A particle in a polyiamond of 23 triangles

·· ·· ▼A ▲B ▼C ·· ·· ··
▲D ▼E ▲F ▼G ▲H ▼I ▲J ··
▼K ▲L ▼M ▲N ▼O ▲P ▼Q ▲R
·· ·· ▲S ▼T ▲U ▼V ·· ▼W

These equilateral triangles of side 1 are joined along their common edges. Bound the lowest eigenvalue λ₁ of the continuum −∇² with hard walls. How fast do the bounds converge?

Bounds are rounded outwards (lower ones down, upper ones up), and the tabulated levels μ are rounded down. Gaps and errors come from the printed numbers.

The area is 23√3/4, so Faber–Krahn gives λ₁ ≥ 1.824. Along the three lattice directions, chord lengths ℓ are at most (4, 4, 3) in G, H, O and P; (4, 3, 3) in F, I, J, M, N and Q; (4, 3, 2) in B, E, L and V. Each chord costs at least π²/ℓ², |∇ψ|² is 2/3 of the three squared derivatives' sum, and no triangle, listed or not, has a smaller Σ1/ℓ² than the first, so λ₁ ≥ (2π²/3)(1/16 + 1/16 + 1/9) ≥ 1.553.

Crouzeix–Raviart functions are linear on each triangle and match only at edge midpoints. Their lowest level μ obeys μu = 16u − 4s, where s sums u over the other edges of an edge's two triangles. By Collatz–Wielandt, the largest s/u for any positive u on the 26 inner edges bounds μ from below:

edge | u | s | s/u ≤
AB | 23 | 23 + 56 = 79 | 3.435
BC | 23 | 23 + 56 = 79 | 3.435
BG | 56 | 23 + 23 + 72 + 77 = 195 | 3.483
DE | 17 | 10 + 46 = 56 | 3.295
DK | 10 | 17 + 17 = 34 | 3.400
EF | 46 | 17 + 72 + 71 = 160 | 3.479
FG | 72 | 56 + 46 + 71 + 77 = 250 | 3.473
FM | 71 | 46 + 72 + 48 + 79 = 245 | 3.451
GH | 77 | 56 + 72 + 54 + 86 = 268 | 3.481
HI | 54 | 77 + 86 + 24 = 187 | 3.463
HO | 86 | 77 + 54 + 89 + 78 = 298 | 3.466
IJ | 24 | 54 + 29 = 83 | 3.459
JQ | 29 | 24 + 51 + 26 = 101 | 3.483
KL | 17 | 10 + 48 = 58 | 3.412
LM | 48 | 71 + 17 + 79 = 167 | 3.480
MN | 79 | 71 + 48 + 89 + 67 = 275 | 3.482
NO | 89 | 86 + 79 + 67 + 78 = 310 | 3.484
NT | 67 | 79 + 89 + 30 + 35 = 233 | 3.478
OP | 78 | 86 + 89 + 51 + 44 = 270 | 3.462
PQ | 51 | 29 + 78 + 44 + 26 = 177 | 3.471
PV | 44 | 78 + 51 + 23 = 152 | 3.455
QR | 26 | 29 + 51 + 8 = 88 | 3.385
RW | 8 | 26 | 3.250
ST | 30 | 67 + 35 = 102 | 3.400
TU | 35 | 67 + 30 + 23 = 120 | 3.429
UV | 23 | 44 + 35 = 79 | 3.435

So μ ≥ 16 − 4×310/89 = 184/89, from NO. Liu's bound 1/λ₁ ≤ 1/μ + (0.1893h)² allows for what such functions miss on triangles of side h. With h = 1 it gives λ₁ ≥ 1.924. From above, take a continuous piecewise linear ψ with these values on the lattice with h = 1/2, where dots lie on the wall:

         ·   ·   ·   ·   ·
           ·   1   1   ·
     ·   ·   ·   6   ·   ·   ·
   ·   4   8  12  14  11   7   ·
 ·   3   8  14  19  19  15   7   ·
   ·   4   8  15  20  18  11   4   ·
     ·   ·   ·  12  15  10   ·   1   ·
           ·   4   8   7   ·   ·   ·
         ·   ·   ·   ·   ·       ·

With Σψ² = 3658 and Σψψ′ = 9077 over neighbouring pairs, λ₁ ≤ 32(10974 − 9077)/(10974 + 9077) ≤ 3.028. On finer meshes, the same two methods give:

h | edges | μ | lower | upper | gap/upper | time
1/2 | 121 | 2.43786 | 2.3857 | 3.0176 | 21% | 9 ms
1/4 | 518 | 2.5742 | 2.5594 | 2.7985 | 8.5% | 20 ms
1/8 | 2140 | 2.632184 | 2.62831 | 2.72312 | 3.5% | 40 ms
1/16 | 8696 | 2.65670 | 2.65571 | 2.69464 | 1.4% | 0.4 s (also bounding λ₂ to λ₅)

Given λ₂ ≥ 5.35 from the last mesh, Lehmann–Goerisch with 2221 quartic functions narrows this to 2.67494 ≤ λ₁ ≤ 2.67513.

Against λ₁ ≈ 2.67504, halving h divides the lower bound's error by 2.50, 2.47 and 2.42 in turn, and the upper bound's by 2.77, 2.57 and 2.45. The widest corners are 300°, where ψ grows as r^(3/5), so the factor should tend to 2^(6/5) = 2.30 rather than 4.